Can He₂H₃⁶⁺ as a pentagon hold together at any size?

Nuclei 1–5, of charges 1, 2, 2, 1, 1, are fixed in order around a regular pentagon of side a about the origin of the xy plane, with 1 on the x axis. An electron in ℝ³, at distances r₁, …, r₅ from them, has H = −½Δ − 1/r₁ − 2/r₂ − 2/r₃ − 1/r₄ − 1/r₅ in atomic units. Does its ground energy E(a), plus the nuclear repulsion, ever fall below He⁺'s −2? If the charges are multiplied by t, below which t* does some size fall under the scaled atom's −2t²?

Bounds are rounded outwards (lower ones down, upper ones up), with coefficients of −1/a² rounded up and sizes after "up to" rounded down. The gap comes from the printed bounds.

The point group C₂v makes the sites within {1,4} and {2,3} equivalent. The repulsion is u/a with u = 10/1 + 9/1.62, which with exact distances is between 15.5 and 15.6. So He₂H₃⁶⁺ can be bound only where B = a(−2 − E) exceeds u.

Large a. For any vector field F, ‖∇ψ + Fψ‖² ≥ 0 shows that E is above the least value of W = potential + ½div F − ½F². Take F radial, of size Z(1 − r²/(0.5a)²), within 0.5a of each nucleus Z, and zero elsewhere. There the other charges Z′, at distances xa, attract by at most Φ/a + Gr/a², with Φ = Σ Z′/x and G = Σ Z′/(x(x − 0.5)). So W ≥ −Z²/2 − Φ/a − Gr/a² + (Z²r²/2 − 2Zr)/(0.5a)². Minimizing over r leaves −Z²/2 − Φ/a − (2 + 0.25G/Z)²/(0.5a²). Outside, W is harmonic, and it jumps up on leaving a sphere, so it is no lower. With exact distances and Φ and G rounded up, E is above the least of these:
site 1: Φ = 3/1 + 3/1.62 ≈ 4.86 and G = 3/(1×0.5) + 3/(1.62×1.12) ≈ 7.66, giving −0.5 − 4.86/a − 30.7/a²;
site 2: Φ = 3/1 + 2/1.62 ≈ 4.24 and G = 3/(1×0.5) + 2/(1.62×1.12) ≈ 7.11, giving −2 − 4.24/a − 16.7/a²;
site 5: Φ = 2/1 + 4/1.62 ≈ 4.48 and G = 2/(1×0.5) + 4/(1.62×1.12) ≈ 6.22, giving −0.5 − 4.48/a − 25.3/a².

Small a. E rises with a (Lieb–Simon) from the united atom's −24.5, so B ≤ u up to a = 15.5/22.5 ≥ 0.68. Birman–Schwinger floors carry that on. They keep 2 shells of Sturmians a site, and overstate the attraction by giving all later shells the next one's strength, 1/3:
E(0.68) ≥ −9.1 covers a ≤ 15.5/7.1, so up to 2.1.
E(2.1) ≥ −6.75 covers a ≤ 15.5/4.75, so up to 3.2.
From 3.2 on, the large-a formula gives B ≤ 9.7 ≤ 15.5. So no size of this He₂H₃⁶⁺ is bound. With 1 shell the steps only get to 1.8. It takes 2 steps with 2 shells (20 ms) and 2 steps with 3 shells (30 ms).

Charges times t, at size a/t, have t² times the energy and t³ times the repulsion, so t* = sup B/u. (Below it the cluster beats one atom and bare nuclei, though it may still break up in other ways.) The floors below use 12 shells, or where starred Neumann bracketing with a sphere around each nucleus. Between rows E rises, and a²E lies above its chord, being a minimum of functions linear in a. That gives a ceiling on B throughout the stretch from the row before. The last column, from Gaussians, is uncertified.
a | E ≥ | B ≤ | B ≤, throughout | B ≈
0.25 | −15.03 | 3.26 | 3.76 | 3.26
0.5 | −10.49 | 4.25 | 4.25 | 4.24
0.75 | −8.175 | 4.64 | 4.64 | 4.63
1 | −6.784 | 4.79 | 4.79 | 4.78
1.25 | −5.858 | 4.83 | 4.84 | 4.81
1.5 | −5.202 | 4.81 | 4.84 | 4.79
2 | −4.348 | 4.70 | 4.83 | 4.65
2.5 | −3.840 | 4.60 | 4.72 | 4.51
3 | −3.522 | 4.57 | 4.63 | 4.40
4 | −3.177 | 4.71 | 4.80 | 4.28
5 | −3.013 | 5.07 | 5.08 | 4.25
6 | −2.930 | 5.58 | 5.58 | 4.24
7.5 | −2.836* | 6.27 | 6.28 | 4.24
10 | −2.575* | 5.75 | 6.40 | 4.24
Beyond 10, the large-a formula gives B ≤ 5.91. At a = 1.25 a Sturmian trial function has E ≤ −5.836, so B reaches 4.79. The ceiling 6.4 comes from 7.5 ≤ a ≤ 10, where B is really about 4.24, so most of the slack there is in the floors. So 4.79/15.6 ≤ t* ≤ 6.4/15.5, or t* is in [0.307, 0.413], a gap of 35% of the lower end.